Proving Temple's hypothesis for ¹A₁, ³A₁ and ³B₂ in HeH₃³⁺ (60° rhombus, R = 1.5 bohr)

Two electrons move in the continuum around fixed nuclei: He, H(1), H(2) and H(3) go round a rhombus of side R, whose angle at He is 60°, where R = 1.5. In atomic units Ĥ = h₁ + h₂ + 1/r₁₂, with h = −∇²/2 − 2/r_He − 1/r_H(1) − 1/r_H(2) − 1/r_H(3). Energies omit the nuclear repulsion, 3·1/1.5 + 2·2/1.5 + 2/2.598 ≈ 5.436. The point group is C2v, with He at (0, 0, 1.04), H(1) at (0, 0.75, −0.26), H(2) at (0, 0, −1.56) and H(3) at (0, −0.75, −0.26). In each of the sectors ¹A₁ (totally symmetric), ³A₁ and ³B₂ (transforming like y), the levels are E₀ ≤ E₁ ≤ …, with each multiplet counted once. How much repulsion must a bound on E₁ keep for Temple's inequality to bound E₀?

Bounds are rounded outwards (lower ones and ρ down, upper ones up). Gaps and widths come from the printed numbers, and the gaps are rounded up.

For a normalized ψ of K symmetrized correlated Gaussians, λ = ⟨Ĥ⟩ is an upper bound and r = (Ĥ − λ)ψ is the residual. If λ < ρ ≤ E₁, then (Ĥ − E₀)(Ĥ − ρ) ≥ 0, which gives Temple's E₀ ≥ λ − ‖r‖²/(ρ − λ). Even with half its kinetic energy, h is certified to stay above −6.3. So with T the electrons' kinetic energy and any s > 0, Ĥ + c ≥ (T + s)/2 for c = 12.6 + s/2. Dividing the product by Ĥ + c discounts the residual's short wavelengths, and gives the weighted bound E₀ ≥ λ − μ(ρ + c)/(ρ − λ) for a certified μ ≥ 2⟨r|(T + s)⁻¹|r⟩. Both norms are rounded up far enough to cover the rounding of λ.

The states of h below −0.6 are counted by the eigenvalues above 1 of its Birman–Schwinger kernel. Expanding that in 2024 Sturmians, with a bound on the rest, shows that eigenvalue number 30 is at most 0.969, so there are only 29: 12×a₁ + 7×b₂ + 7×b₁ + 3×a₂. Gaussian orbitals |i⟩ approximate those, and 5×a₁ + 2×b₂ + 2×b₁ + a₂ more, marked °, allow for correlation. Bounds on their residuals prove h ≥ Σ eᵢ|i⟩⟨i| − 0.6(1 − P), where P projects on all 39. These are the main ones used below, with their radius about the centre of charge, their mean inverse distance from each kind of centre (which shows where they sit) and their e:

orbital | √⟨r²⟩ | ⟨1/r_He⟩ | ⟨1/r_H(1)⟩ | ⟨1/r_H(2)⟩ | e
1a₁ | 1.15 | 1.75 | 0.82 | 0.47 | −3.862
2a₁ | 1.39 | 0.95 | 0.91 | 0.88 | −2.869
1b₂ | 1.53 | 0.65 | 0.96 | 0.54 | −2.284
3a₁ | 2.0 | 0.61 | 0.68 | 1.03 | −1.835
4a₁ | 2.5 | 0.61 | 0.47 | 0.37 | −1.544
2b₂ | 2.3 | 0.56 | 0.53 | 0.47 | −1.395
5a₁ | 3.1 | 0.46 | 0.41 | 0.40 | −1.232
3b₂ | 3.3 | 0.36 | 0.46 | 0.35 | −1.125
7a₁ | 4.1 | 0.31 | 0.34 | 0.40 | −0.914
5b₂ | 4.6 | 0.31 | 0.30 | 0.27 | −0.772
13a₁° | 3.0 | 0.64 | 0.65 | 0.75 | −0.479
14a₁° | 2.4 | 0.93 | 0.70 | 1.02 | −0.399
8b₂° | 2.9 | 0.84 | 0.69 | 0.42 | −0.313
17a₁° | 3.0 | 1.34 | 0.58 | 0.49 | −0.163

Without repulsion a configuration has its bare energy, the sum of its e. A state with an electron outside P is only known to lie above −3.862 − 0.6 = −4.462, a ceiling on every bound from these orbitals. Bazley's projection restores part of the repulsion: by Cauchy–Schwarz, 1/r₁₂ is at least the operator that is (Q r₁₂ Q)⁻¹ on a set Q of configurations and 0 elsewhere, so that replacement lowers every level. A bound is set either by an eigenvalue of the matrix inside Q or by something left outside. Q starts from the lowest two configurations. Each later step adds the lowest one outside if that holds the bound down, and otherwise the one that gains most at that step. The first few give a certificate: with their bare energies D on a diagonal and a rounded matrix M ≥ Q r₁₂ Q, completing squares in D + M⁻¹ − x leaves as many negative ones as there are eigenvalues below x. That is done with the exact M⁻¹ and shown rounded, without terms under 0.0005, and rounding M and x can leave it a little below the table's row for the same configurations. The conclusions use each table's last row, and not these short certificates. Each table also shows how far below λ the two bounds on E₀ fall with that ρ, rounded up.

¹A₁ has 17·18/2 (a₁⊗a₁) + 9·10/2 (b₂⊗b₂) + 9·10/2 (b₁⊗b₁) + 4·5/2 (a₂⊗a₂) = 253 configurations. With K = 256 (82 s), λ = −6.7483240, ‖r‖² = 0.0674, s = 2, c = 13.6 and μ = 5.34×10⁻⁶.

added to Q | its bare energy | ρ set by | ρ | ρ − λ | Temple gap | weighted gap
nothing |  | 1a₁ 2a₁ | −6.731 | 0.0173240 | 3.90 | 0.0021174
(1a₁)² | −3.862 − 3.862 = −7.724 | 1a₁ 2a₁ | −6.731 | 0.0173240 | 3.90 | 0.0021174
1a₁ 2a₁ | −3.862 − 2.869 = −6.731 | Q's matrix | −6.019 | 0.7293240 | 0.0925 | 0.0000556
1a₁ 3a₁ | −3.862 − 1.835 = −5.697 | Q's matrix | −6.000 | 0.7483240 | 0.0901 | 0.0000543
1a₁ 5a₁ | −3.862 − 1.232 = −5.094 | Q's matrix | −5.993 | 0.7553240 | 0.0893 | 0.0000538
1a₁ 17a₁° | −3.862 − 0.163 = −4.025 | Q's matrix | −5.985 | 0.7633240 | 0.0883 | 0.0000533
2a₁ 4a₁ | −2.869 − 1.544 = −4.413 | Q's matrix | −5.980 | 0.7683240 | 0.0878 | 0.0000530
all 253 |  | Q's matrix | −5.924 | 0.8243240 | 0.0818 | 0.0000498

Dropping the repulsion already gives ρ > λ. For the first three, with x = −6.001:

rows of M | rows of M⁻¹, to four decimals | diagonal of D + M⁻¹ − x
1.207  −0.280  0.094 | 0.8652  0.1579  −0.0013 | −0.8578
−0.280  1.530  −0.496 | 0.1579  0.7322  0.1532 | 0.0022
0.094  −0.496  2.273 | −0.0013  0.1532  0.4734 | 0.7774

The quadratic form is about −0.858(v₁ − 0.184v₂ + 0.002v₃)² + 0.777(v₃ + 0.197v₂)² + 0.0011v₂². Outside Q nothing is below (2a₁)² at −5.738, so E₁ ≥ −6.001, against the table's −6.000.

³A₁ has 17·16/2 (a₁⊗a₁) + 9·8/2 (b₂⊗b₂) + 9·8/2 (b₁⊗b₁) + 4·3/2 (a₂⊗a₂) = 214 configurations. With K = 256 (79 s), λ = −6.1753582, ‖r‖² = 0.0755, s = 2, c = 13.6 and μ = 5.22×10⁻⁶.

added to Q | its bare energy | ρ set by | ρ | ρ − λ | Temple gap | weighted gap
nothing |  | 1a₁ 3a₁ | −5.697 | 0.4783582 | 0.158 | 0.0000863
1a₁ 2a₁ | −3.862 − 2.869 = −6.731 | 1a₁ 3a₁ | −5.697 | 0.4783582 | 0.158 | 0.0000863
1a₁ 3a₁ | −3.862 − 1.835 = −5.697 | 1a₁ 4a₁ | −5.406 | 0.7693582 | 0.0982 | 0.0000556
1a₁ 4a₁ | −3.862 − 1.544 = −5.406 | Q's matrix | −5.255 | 0.9203582 | 0.0821 | 0.0000474
1a₁ 7a₁ | −3.862 − 0.914 = −4.776 | Q's matrix | −5.247 | 0.9283582 | 0.0814 | 0.0000470
1a₁ 13a₁° | −3.862 − 0.479 = −4.341 | Q's matrix | −5.240 | 0.9353582 | 0.0808 | 0.0000467
1a₁ 14a₁° | −3.862 − 0.399 = −4.261 | Q's matrix | −5.237 | 0.9383582 | 0.0805 | 0.0000466
all 214 |  | Q's matrix | −5.215 | 0.9603582 | 0.0787 | 0.0000456

Dropping the repulsion already gives ρ > λ. For the first three, with x = −5.255:

rows of M | rows of M⁻¹, to four decimals | diagonal of D + M⁻¹ − x
1.986  −0.356  −0.001 | 0.5175  0.0782  0.0010 | −0.9585
−0.356  2.356  −0.024 | 0.0782  0.4363  0.0043 | −0.0057
−0.001  −0.024  2.435 | 0.0010  0.0043  0.4107 | 0.2597

The quadratic form is about −0.958(v₁ − 0.082v₂ − 0.001v₃)² + 0.260(v₃ + 0.017v₂)² + 0.0006v₂². Outside Q nothing is below 1a₁ 5a₁ at −5.094, so E₁ ≥ −5.255.

³B₂ has 17·9 (a₁⊗b₂) + 9·4 (b₁⊗a₂) = 189 configurations. With K = 256 (81 s), λ = −5.572286, ‖r‖² = 0.0624, s = 2, c = 13.6 and μ = 1.01×10⁻⁵.

added to Q | its bare energy | ρ set by | ρ | ρ − λ | Temple gap | weighted gap
nothing |  | 1a₁ 2b₂ | −5.257 | 0.315286 | 0.198 | 0.000268
1a₁ 1b₂ | −3.862 − 2.284 = −6.146 | 1a₁ 2b₂ | −5.257 | 0.315286 | 0.198 | 0.000268
1a₁ 2b₂ | −3.862 − 1.395 = −5.257 | 2a₁ 1b₂ | −5.153 | 0.419286 | 0.149 | 0.000204
2a₁ 1b₂ | −2.869 − 2.284 = −5.153 | 1a₁ 3b₂ | −4.987 | 0.585286 | 0.107 | 0.000149
1a₁ 3b₂ | −3.862 − 1.125 = −4.987 | Q's matrix | −4.835 | 0.737286 | 0.0847 | 0.000121
1a₁ 5b₂ | −3.862 − 0.772 = −4.634 | Q's matrix | −4.829 | 0.743286 | 0.0840 | 0.000120
1a₁ 8b₂° | −3.862 − 0.313 = −4.175 | Q's matrix | −4.822 | 0.750286 | 0.0832 | 0.000119
all 189 |  | Q's matrix | −4.806 | 0.766286 | 0.0815 | 0.000116

Dropping the repulsion already gives ρ > λ. For the first three, with x = −4.834:

rows of M | rows of M⁻¹, to four decimals | diagonal of D + M⁻¹ − x
1.929  −0.152  −0.037 | 0.5213  0.0339  0.0111 | −0.7907
−0.152  2.371  −0.097 | 0.0339  0.4248  0.0209 | 0.0018
−0.037  −0.097  2.033 | 0.0111  0.0209  0.4931 | 0.1741

The quadratic form is about −0.791(v₁ − 0.043v₂ − 0.014v₃)² + 0.174(v₃ + 0.123v₂)² + 0.0006v₂². Outside Q nothing is below 1a₁ 3b₂ at −4.987, so E₁ ≥ −4.987.

Below, E₀ is enclosed by λ and the smallest gap. Separate Ritz calculations bound E₁ from above. The width of E₀'s enclosure is given relative to the ionization energy (the ion's ground energy, from a separate trial function, less this level's upper bound: −3.860 + 6.748 = 2.888 for ¹A₁, −3.860 + 6.175 = 2.315 for ³A₁, −3.860 + 5.572 = 1.712 for ³B₂).

sector | leading configurations of E₀ → E₁ (uncertified) | E₀ | width | E₁ | E₁ − E₀
¹A₁ | (1a₁)² (91%) → 1a₁ 2a₁ (83%) | [−6.7483738, −6.7483240] | 0.0017% | [−5.924, −5.866] | [0.824, 0.883]
³A₁ | 1a₁ 2a₁ (98%) → 1a₁ 3a₁ (96%) | [−6.1754038, −6.1753582] | 0.0020% | [−5.215, −5.198] | [0.960, 0.978]
³B₂ | 1a₁ 1b₂ (98%) → 1a₁ 2b₂ (91%) | [−5.572402, −5.572286] | 0.0068% | [−4.806, −4.792] | [0.766, 0.781]

The second Ritz value of ψ's Gaussians, −5.194 in ³A₁ and −4.781 in ³B₂, is above E₁ and would be a false ρ. The lowest triplet is ³A₁, as the same methods give ³B₂ ≥ −5.572402, ³B₁ ≥ −5.262 and ³A₂ ≥ −4.667.